The 5gδ level of OLi¹⁰⁺ at R = 1 bohr

An electron in ℝ³ has H = −½Δ − 8/r_A − 3/r_B in atomic units, with A and B fixed 1 apart. In ξ = r_A+r_B and η = r_B−r_A, 5gδ has axial angular momentum m = 2, no node in ξ and 2 nodes in η. We enclose the 5gδ eigenvalue E.

Bounds are rounded outwards (lower ones down, upper ones up). Gaps and percentages come from the printed numbers, unless stated otherwise.

At R = 0 the level is the 5g state of charge 11, at −121/50. 3dδ, 4fδ and 5gδ never cross, so at large R they end at −32/9 (n = 3 on A), −2 (n = 4 on A) and −32/25 (n = 5 on A), 5gδ with parabolic numbers n₁ = 0, n₂ = 2. The united-atom series −121/50 − (352/13125)R² estimates −2.4468, without proof.

With E = −2p², 2r_Ar_B(H−E) splits into
X = −∂(ξ²−1)∂ + 4/(ξ²−1) + p²(ξ²−1) − 11ξ on ξ > 1 and Y = −∂(1−η²)∂ + 4/(1−η²) + p²(1−η²) − 5η on |η| < 1.
Let α be X's lowest eigenvalue, and β Y's third. Both grow with p, and they cancel at the p of 5gδ. So any p and λ with α ≥ λ ≥ −β prove E ≥ −2p², and the reverse inequalities prove the reverse.

For a lower bound take p = 1.11 and λ = −20.7, and put ν = 11/2p = 550/111 and x = 2.22(ξ−1). Expand in Laguerre functions, f = x e^(−x/2) Σ cₖLₖ⁽²⁾(x), whose squared norms go as the binomials C(k+2,2). X is the diagonal 4.44(k+3/2) − ν(ν−1) − 11, plus D†D with D = x d/dx + x/2 − 439/111, minus 4.44/(x+4.44). D†D is a sum of squares that link neighbouring k. The last term is −1 plus more squares, since f²x/(x+4.44) is the minimum of (f−d)² + xd²/4.44 over a second series d with coefficients dₖ. Dropping the squares that reach k ≥ 3 can only lower X + 20.7. It leaves a diagonal tail ≥ 9.08 and this form, exact in the proof and rounded here:
−4.237c₀² + 0.6101c₁² + 27.86c₂² + (2.955c₀ + 3c₁)² + 3(1.955c₁ + 4c₂)² + (c₀ − d₀)² + 3(c₁ − d₁)² + 6(c₂ − d₂)² + 0.6757(d₀ − d₁)² + 2.703(d₁ − d₂)².
Gaussian elimination, here and below on the exact form, gives the pivots 1.68 (d₀), 4.90 (c₀), 6.07 (d₁), 7.18 (c₁), 7.36 (d₂), 4.26 (c₂). Each negative one counts an eigenvalue under λ, and with no negative pivot, α ≥ −20.7.

On series Σ (2l+1)uₗPₗ⁽²⁾(η) of associated Legendre functions, Y − 20.7 has the form Σ C(l+2,4)[(2l+1)(l²+l−25.7)uₗ² + 5(l+3)(uₗ−uₗ₊₁)² + 1.2321(l+3)(l+4)(uₗ−uₗ₊₂)²/(2l+3)]. Dropping the squares that reach l ≥ 8 leaves a tail ≥ 46.3 and this symmetric 6×6 band matrix:
l | diagonal | to l+1 | to l+2 | pivot
2 | −68.22 | −25 | −5.280 | −68.2
3 | −275.8 | −150 | −28.75 | −267
4 | 4.868 | −525 | −94.09 | 87.5
5 | 3848 | −1400 | −238.8 | 890
6 | 19477 | −3150 | – | 15117
7 | 60656 | – | – | 59700
With 2 negative pivots, β ≥ 20.7 and E ≥ −2(1.11)² ≥ −2.465.

For an upper bound keep every square, but set the coefficients with k ≥ 3 or l ≥ 8 to zero, which can only raise α and β. At p = 1.1, λ = −20.9 and ν = 5, X + 20.9 gives
−4.5c₀² − 0.3c₁² + 25.8c₂² + (3c₀ + 3c₁)² + 3(2c₁ + 4c₂)² + 6c₂² + (c₀ − d₀)² + 3(c₁ − d₁)² + 6(c₂ − d₂)² + 0.6818(d₀ − d₁)² + 2.727(d₁ − d₂)² + 6.818d₂²,
which is about −1.9 at (d₀, c₀, d₁, c₁, d₂, c₂) = (3, 7, −1, −4, 0, 1), so α < −20.9. Y − 20.9 gives Σ C(l+2,4)[(2l+1)(l²+l−25.9)uₗ² + 5(l+3)(uₗ−uₗ₊₁)² + 1.21(l+3)(l+4)(uₗ−uₗ₊₂)²/(2l+3)]:
l | diagonal | to l+1 | to l+2 | pivot
2 | −69.31 | −25 | −5.186 | −69.3
3 | −283.3 | −150 | −28.23 | −274
4 | −23.91 | −525 | −92.4 | 56.5
5 | 3766 | −1400 | −234.6 | −831
6 | 19802 | −3150 | – | 25654
7 | 67560 | – | – | 67379
With 3 negative pivots, β < 20.9 and E < −2.420.

Keeping N Laguerre and L Legendre terms, and tuning p, gives these bounds on E. The spreads are the distances between the two bounds on α, and on β, at the true p.
N | L | α spread | β spread | lower | upper | gap/(−E) | time
0 | 0 | – | – | −3.95 | none | – | 7 ms
2 | 4 | 2 | 0.9 | −2.64 | −2.31 | 14% | 10 ms
3 | 6 | 0.08 | 0.0008 | −2.4467 | −2.4382 | 0.35% | 8 ms
4 | 6 | 1×10⁻⁶ | 0.0008 | −2.442930 | −2.442841 | 0.0036% | 9 ms
4 | 8 | 1×10⁻⁶ | 8×10⁻⁸ | −2.44284257 | −2.44284244 | 5.3×10⁻⁶% | 10 ms
The first row, with no squares, solves 6p + 5.5/p − 30.25/p² = −3. With long cuts but one whole group of squares omitted, the bound is −3.15 without 5(1−η) (29% too low), −2.88 without D†D (18% too low), −2.529 without p²(1−η²) (3.5% too low) and −2.508 without the differences of the dₖ (2.7% too low). The estimate −2.4468 was 0.16% too low.

Uncertified, the eigenfunctions of X and Y for 5gδ have ⟨ξ⟩ = 4.130, ⟨ξ²⟩ = 18.80, ⟨η⟩ = −0.027 and ⟨η²⟩ = 0.398. So ⟨1/r_A⟩ = 2(4.130 − 0.027)/(18.80 − 0.398) = 0.446, ⟨1/r_B⟩ = 2(4.130 + 0.027)/(18.80 − 0.398) = 0.452. Their unrounded values give ⟨−½Δ⟩ = 2.48 and, by the virial theorem, dE/dR = −0.037.

Going through the components of 5g, cuts that reach a gap of 0.01% before rounding give:
level | ξ, η nodes | p | N | L | E
5gσ | 0, 4 | 1.1 | 5 | 8 | [−2.4935, −2.4933]
5gπ | 0, 3 | 1.1 | 5 | 7 | [−2.4794, −2.4792]
5gδ | 0, 2 | 1.1 | 4 | 6 | [−2.4430, −2.4428]
5gφ | 0, 1 | 1.1 | 4 | 5 | [−2.3938, −2.3936]
5gγ | 0, 0 | 1.1 | 3 | 4 | [−2.3391, −2.3390]
This proves 5gσ < 5gπ < 5gδ < 5gφ < 5gγ.